Bounds on the spread of a 2e′ hole in boron trifluoride

Boron trifluoride, BF₃, is trigonal planar, in the yz plane with one bond along z. It has B–F = 1.31 Å. Ĥ is the Coulomb Hamiltonian of 24 electrons (8 more are frozen) in 14 orbitals: 3a₁′² 2e′⁴ 4a₁′² 3e′⁴ 1a₂″² 4e′⁴ 1e″⁴ 1a₂′² of Hartree–Fock (RHF) in cc-pVDZ, and the lowest 2 of the 4 virtual combinations closest to the STO-3G space. Its rounded integrals define a finite-basis problem, not the continuum one. Energies are in eV, with totals counted from E(RHF) = −323.201 Eh. The Fock levels are 3a₁′ −45.99 (82% on F), 2e′ −44.81 (85% on F), 4a₁′ −23.35 (85% on F), 3e′ −22.10 (84% on F), 1a₂″ −20.71 (79% on F), 4e′ −18.93 (100% on F), 1e″ −18.57 (100% on F), 1a₂′ −17.87 (100% on F), 2a₂″ 7.01 (80% on B) and 5a₁′ 13.40 (68% on B). Percentages are uncertified weights of orbitals on sets of like atoms and, below, of vectors in excitations i → a of the RHF determinant (only the largest are listed).

ψ is the lowest of 861 ¹A₁ states (in C₂v). An electron is suddenly removed from 2e′. Bound the probability F(t) that the ion is left less than t above ψ, from k Lanczos steps on the normalized hole state. Their diagonal and off-diagonal elements a_k and b_k are fixed by its first 2k energy moments (ψ comes from an untimed, verified diagonalization). Bounds are rounded outwards. Widths are taken from the printed bounds; other table entries, intermediate steps and diagnostics use unrounded values.

The 2e′ spin orbital has occupation 0.9996, and its hole spreads over 4810 ²B₂ states with mean a₁ = 44.925, against Koopmans' 44.81. The variance, b₁² = 6.718², is 20% 2e′ 1e″ → 2a₂″, 19% 3a₁′ 1e″ → 2a₂″ and 9.7% 3a₁′ 2e′ → 5a₁′. By Cantelli, F(37) ≤ 6.718²/(6.718² + 7.925²) ≈ 0.419 and F(61) ≥ 16.075²/(6.718² + 16.075²) > 0.850.

With a₂ = 77.716 and b₂ = 16.837, the orthonormal polynomials at t = 49 are p₁ = 4.075/6.718 = 0.6066 and p₂ = (−28.716×0.6066 − 6.718)/16.837 = −1.4336. So a line at 49 can hold at most 1/(1 + 0.6066² + 1.4336²) ≈ 0.293. It does so when the Lanczos matrix is extended to 3×3 with the diagonal element 49 − 16.837×0.6066/(−1.4336) ≈ 56.1, which gives the rounded weights 0.6890 at 42, 0.2922 at 49 and 0.0188 at 87.7. By the Chebyshev–Markov–Stieltjes inequalities, its weight below t, without and with that line, encloses the true one: F(49) is in [0.688, 0.982]. No gap is needed.

The chain goes on with (a, b) = (91.5, 27.9), (89.3, 38.7), …, and 32 steps take 530 ms. The table bounds F(t), and its last row the most that any cell of a fine partition of the energy axis can hold:
t | k = 1 | k = 2 | k = 4 | k = 8 | k = 16 | k = 32
37 | [0, 0.419] | [0, 0.120] | [0, 0.026] | [0, 0.019] | [0, 0.012] | [0.001, 0.008]
41 | [0, 0.746] | [0, 0.476] | [0, 0.225] | [0, 0.169] | [0, 0.104] | [0.005, 0.034]
43 | [0, 0.925] | [0, 0.895] | [0, 0.872] | [0, 0.843] | [0.002, 0.775] | [0.006, 0.634]
45 | [0, 1] | [0.127, 0.978] | [0.431, 0.958] | [0.536, 0.952] | [0.677, 0.943] | [0.810, 0.926]
47 | [0.086, 1] | [0.484, 0.981] | [0.736, 0.962] | [0.798, 0.955] | [0.861, 0.947] | [0.888, 0.939]
49 | [0.268, 1] | [0.688, 0.982] | [0.830, 0.965] | [0.868, 0.958] | [0.901, 0.951] | [0.914, 0.947]
53 | [0.590, 1] | [0.843, 0.985] | [0.891, 0.972] | [0.912, 0.964] | [0.928, 0.957] | [0.939, 0.951]
61 | [0.850, 1] | [0.920, 0.991] | [0.927, 0.986] | [0.939, 0.976] | [0.946, 0.969] | [0.951, 0.962]
any one line | ≤ 1 | ≤ 0.98 | ≤ 0.95 | ≤ 0.94 | ≤ 0.92 | ≤ 0.88

Diagonalization (uncertified) finds the main lines 0.28 at 43.18 (28% 2e′ hole), 0.44 at 43.27 (43% 2e′ hole), 0.11 at 43.48 (19% 1a₂″ 4e′ → 2a₂″) and 0.047 at 44.31 (49% 4a₁′ 3e′ → 5a₁′). The widest interval left, at t = 43, is 0.18 eV from the line at 43.18. No line has half the weight, but 32 steps do not prove it.

For each hole, the same bounds on F at a window's two ends bound the weight in it:
hole | occupation | a₁ | b₁ | k | heaviest Ritz line | window | weight in it
3a₁′ | 1.000 | 46.10 | 6.46 | 32 | 0.810 at 44.44 | 42 to 46 | [0.715, 0.918]
2e′ | 1.000 | 44.92 | 6.72 | 32 | 0.468 at 43.83 | 42 to 46 | [0.768, 0.927]
4a₁′ | 0.998 | 23.50 | 6.05 | 32 | 0.939 at 22.14 | 20 to 24 | [0.938, 0.940]
3e′ | 0.999 | 22.20 | 6.24 | 32 | 0.939 at 20.79 | 19 to 23 | [0.938, 0.940]
1a₂″ | 0.997 | 20.87 | 5.92 | 32 | 0.951 at 19.66 | 18 to 22 | [0.950, 0.952]
4e′ | 0.999 | 19.08 | 6.60 | 32 | 0.950 at 17.68 | 16 to 20 | [0.948, 0.950]
1e″ | 0.998 | 18.69 | 6.58 | 32 | 0.956 at 17.39 | 15 to 19 | [0.955, 0.957]
1a₂′ | 1.000 | 18.03 | 6.81 | 32 | 0.951 at 16.57 | 15 to 19 | [0.950, 0.952]